Bounds on the charge gap of a 10-site piece of the triangular lattice in the Hubbard model

The sites, with one orbital each, lie on a triangular grid:

   1   2   3
 4   5       6   7
       8   9  10

The 14 nearest-neighbour bonds are 1–2–3, 4–5, 6–7, 8–9–10, 1–4, 1–5, 2–5, 3–6, 5–8, 6–9, 6–10 and 7–10. The Hamiltonian is H = −t Σ hᵢⱼ + Σ εᵢnᵢ + U Σ nᵢ↑nᵢ↓, where hᵢⱼ = Σσ (c†ᵢσ cⱼσ + h.c.) hops along a bond. Here t = −1 and U = 8, so energies are in units of |t|. The site energy εᵢ is −1 on sites 1 and 10, and 0 elsewhere.

E(N) is the lowest energy of this finite lattice model with N electrons and any spin. We bound Δ = E(11) + E(9) − 2E(10).

Bounds are rounded outwards (lower ones down, upper ones up). Differences and percentages come from the printed numbers.

The one-electron levels are −2.2559, −2.1208, −1.8265, −1.4787, −0.6727, −0.2957, 0.5159, 1.0638, 2.3143 and 2.7563, so 10 free electrons close a shell below a gap of 0.3770. Site by site, the frontier orbitals are (0.28, 0.43, −0.42, −0.19, −0.15, −0.15, −0.19, −0.42, 0.43, 0.28) at −0.6727 and (0.06, −0.29, 0.25, 0.55, −0.22, 0.22, −0.55, −0.25, 0.29, −0.06) at −0.2957.

energy | N = 9 | N = 10 | N = 11 | second difference
free electrons | −16.0365 | −16.7092 | −17.0049 | 0.3770
least interaction energy | 0 | 0 | 8 | 8
best determinant found (upper bounds) | −6.186 | −4.923 | 0.970 | 4.630
Lanczos vector (upper bounds) | −7.387 | −5.781 | −0.374 | 3.801

The Lanczos vectors have spins 1/2, 0 and 1/2. To prove Δ > 0, lower bounds on E(9) and E(11) must add up to more than 2×(−5.781) = −11.562. For each N we minimize ⟨H⟩ over moments for which ⟨A†B⟩ is a positive semidefinite matrix and ⟨A†(Σnᵢ − N)⟩ = 0, averaging over the symmetry (1↔10, 2↔9, 3↔8, 4↔7, 5↔6), and verify the dual solution in interval arithmetic. For N = 9 and 11 every multiplet has a member with total Sᶻ = ½, so that is fixed too. Rung 0 draws A and B from 1, cᵢσ, nᵢ, nᵢ↑nᵢ↓, cᵢ↑cᵢ↓ and the spins Sᵢ, and each later rung adds a family, all together with adjoints, spin-rotated images and i ↔ j.

rung | added | most moments | seconds | E(9) ≥ | E(10) ≥ | E(11) ≥ | Δ ≥ | Δ ≤
0 | – | 325 | 0.2 | −15.232 | −15.443 | −8.836 | −12.506 | 23.125
1 | nᵢ↓cᵢ↑ on the 10 sites | 465 | 0.2 | −9.622 | −7.558 | −2.074 | −0.134 | 7.355
2 | Sᶻᵢcⱼ↑ + S⁻ᵢcⱼ↓ on the 14 bonds | 1281 | 2.8 | −8.342 | −6.317 | −1.184 | 2.036 | 4.873
3 | Sᶻᵢcₖ↑ + S⁻ᵢcₖ↓ on the 14 pairs i, k two bonds apart | 2788 | 15 | −8.219 | −6.067 | −0.902 | 2.441 | 4.373
4 | Sᵢ×Sⱼ on the 14 bonds | 2917 | 19 | −8.218 | −6.065 | −0.901 | 2.443 | 4.369
5 | c†ᵢσ cⱼσ′ and cᵢσ cⱼσ′ on the 14 bonds | 4191 | 47 | −8.177 | −6.059 | −0.868 | 2.517 | 4.357

Rung 2 is the first to prove Δ > 0. By the last, 10 electrons are favoured over both 9 and 11 for every chemical potential between −5.781 + 8.177 = 2.396 and −0.868 + 5.781 = 4.913. From rung 2 on, the interaction provably widens the free gap of 0.3770. Rung 3 shows that the determinants' 4.630 is too high. The last brackets on the three energies are 0.790, 0.278 and 0.494 wide, which makes that on Δ 1.840 wide, or 48% of the trial states' |Δ|.

Rung 4 gives these bounds when it is told less about the sector.

rung 4 with | E(9) ≥ | E(10) ≥ | E(11) ≥ | Δ ≥ | Δ ≤
no condition on Sᶻ | −8.238 | −6.065 | −0.926 | 2.398 | 4.369
only ⟨Σnᵢ⟩ = N | −8.238 | −6.065 | −0.926 | 2.398 | 4.369

These are some of the last rung's uncertified moments, with the symmetry-averaged trial states' in brackets.

moment | N = 9 | N = 10 | N = 11
⟨n₁⟩ | 0.947 (0.961) | 1.023 (1.015) | 1.216 (1.214)
⟨n₂⟩ | 0.878 (0.856) | 0.999 (1.003) | 1.074 (1.079)
⟨n₃⟩ | 0.887 (0.899) | 0.992 (0.995) | 1.046 (1.033)
⟨n₄⟩ | 0.922 (0.930) | 0.998 (1.002) | 1.047 (1.045)
⟨n₅⟩ | 0.864 (0.854) | 0.988 (0.985) | 1.117 (1.128)
Σ⟨nᵢ↑nᵢ↓⟩ | 0.298 (0.324) | 0.451 (0.414) | 1.366 (1.376)

Around other electron numbers, rung 2 gives:

N | E(N) ≥ | E(N) ≤ | Δ ≥ | trial Δ | Δ ≤
6 | −9.892 | −9.286 | – | – | –
7 | −9.945 | −9.273 | −0.829 | 0.511 | 1.855
8 | −9.483 | −8.749 | −0.789 | 0.838 | 2.306
9 | −8.342 | −7.387 | −1.026 | 0.244 | 2.154
10 | −6.317 | −5.781 | 2.036 | 3.801 | 4.873
11 | −1.184 | −0.374 | −0.890 | 0.169 | 1.789
12 | 4.679 | 5.202 | −0.078 | 1.333 | 2.379
13 | 11.510 | 12.111 | −0.682 | 0.289 | 1.491
14 | 18.861 | 19.309 | – | – | –